A parabolic quantum dot with Rashba coupling in a magnetic field

An electron in the continuum plane has H = ½π² + 1.125r² + ½(σ_xπ_y − σ_yπ_x) + ½σ_z, with π = p + 2(−y, x) for a field B = 4, Pauli matrices σ and ħ = m = e = 1. Enclose E, the second level with J = L_z + σ_z/2 = −1/2.

Bounds, including intermediate ones, are rounded outwards (lower ones down, upper ones up). Relative gaps and percentages come from the printed numbers.

The Fock–Darwin frequencies are Ω = √(2.25 + 4) = 2.5 and Ω ± B/2 = 4.5 and 0.5. With n₊ and n₋ circular quanta, L_z = n₊ − n₋ and the energy is 2.5 + 4.5n₊ + ½n₋ + ½σ_z. The coupling raises n₊ while turning ↑ to ↓, with the squared element (0.5·4.5)²(n₊ + 1)/2.5 = 2.025(n₊ + 1), and raises n₋ while turning ↓ to ↑, with 0.025(n₋ + 1). The sector is a chain with energies aᵢ and bonds bᵢ from i to i + 1:
i | n₊, n₋, spin | aᵢ | bᵢ²
0 | 0, 0, ↓ | 2 | 0.025
1 | 0, 1, ↑ | 3.5 | 2.025
2 | 1, 1, ↓ | 7 | 0.05
3 | 1, 2, ↑ | 8.5 | 4.05
4 | 2, 2, ↓ | 12 | 0.075
5 | 2, 3, ↑ | 13.5 | 6.075
6 | 3, 3, ↓ | 17 | 0.1

Cutting the chain gives upper bounds. For lower bounds, Cauchy–Schwarz trades each bond b of the tail for shifts −w and −b²/w of its two sites. If the tail then stays above ε, there are at most as many levels below ε as negative pivots dᵢ = aᵢ − ε − bᵢ²/dᵢ₊₁.

Keep 3 sites, with w alternating between 0.01 and 0.46 from b₂ on. Site 3 becomes 8.5 − 0.46 − 0.05/0.01 ≥ 3.0400, and site 4 becomes 12 − 0.01 − 4.05/0.46 ≥ 3.1856. Every two sites these rise by 2.5 and 0.60. At ε = 3.0151:
  d₂ = 3.9849 − 0.01 ≈ 3.9749
  d₁ = 0.4849 − 2.025/3.9749 ≈ −0.024547
  d₀ = −1.0151 + 0.025/0.024547 ≈ 0.0034
With one negative pivot, E ≥ 3.0151. The plain cut at ε = 3.0163 has
  d₂ = 3.9837
  d₁ = 0.4837 − 2.025/3.9837 ≈ −0.0246214
  d₀ = −1.0163 + 0.025/0.0246214 ≈ −0.00092
With two negative pivots, E ≤ 3.0163.

Keep 5 sites, with w alternating between 0.0075 and 0.44 from b₄ on. Site 5 becomes 13.5 − 0.44 − 0.075/0.0075 ≥ 3.060000000, and site 6 becomes 17 − 0.0075 − 6.075/0.44 ≥ 3.185681818. Every two sites these rise by 1.7 and 0.40. At ε = 3.015178021:
  d₄ = 8.984821979 − 0.0075 ≈ 8.977322
  d₃ = 5.484821979 − 4.05/8.977322 ≈ 5.0336852
  d₂ = 3.984821979 − 0.05/5.0336852 ≈ 3.9748888986
  d₁ = 0.484821979 − 2.025/3.9748888986 ≈ −0.02462622236
  d₀ = −1.015178021 + 0.025/0.02462622236 ≈ 0.000000013
With one negative pivot, E ≥ 3.015178021. The plain cut at ε = 3.015178104 has
  d₄ = 8.984821896
  d₃ = 5.484821896 − 4.05/8.9848219 ≈ 5.03406171
  d₂ = 3.984821896 − 0.05/5.03406171 ≈ 3.97488955848
  d₁ = 0.484821896 − 2.025/3.97488955848 ≈ −0.024626220786
  d₀ = −1.015178104 + 0.025/0.024626220786 ≈ −0.0000000051
With two negative pivots, E ≤ 3.015178104.

In exact arithmetic, with gaps relative to the oscillator energy 2.5:
sites | first w | lower | upper | relative gap | seconds
2 | 0.51 | 3.01 | 3.52 | 0.20 | 0.04
3 | 0.01 | 3.0151 | 3.0163 | 4.8e-4 | 0.04
4 | 0.46 | 3.015176 | 3.015269 | 3.7e-5 | 0.05
5 | 0.0075 | 3.015178021 | 3.015178104 | 3.3e-8 | 0.04

The eigenstate's weights on sites 0 to 4 are about 0.0210, 0.8675, 0.1112, 2.2e-4 and 1.1e-5 (uncertified). They give ⟨σ_z⟩ ≈ 0.736. Second-order perturbation theory from site 1 gives 3.5 + 0.025/1.5 − 2.025/3.5 ≈ 2.9381, which is below the best lower bound by 3.1% of 2.5.

The lowest level at six values of J:
J | without the coupling | lower | upper
3/2 | 7.5 | 6.58225 | 6.58226
1/2 | 3 | 2.49389 | 2.49390
−1/2 | 2 | 1.97764 | 1.97765
−3/2 | 2.5 | 2.45619 | 2.45620
−5/2 | 3 | 2.93553 | 2.93554
−7/2 | 3.5 | 3.41558 | 3.41559
Of these, J = −1/2 is the lowest. Any other J has n₊ ≥ 2 or n₋ ≥ 4, so its quanta carry at least 2. Completing squares with a share 0.4 of that energy absorbs the coupling, and leaves at least 2.5 + 0.6·2 + min(0.5 − 0.45/0.4, −0.5 − 0.05/0.4) ≥ 3.075, so J = −1/2 is the ground state.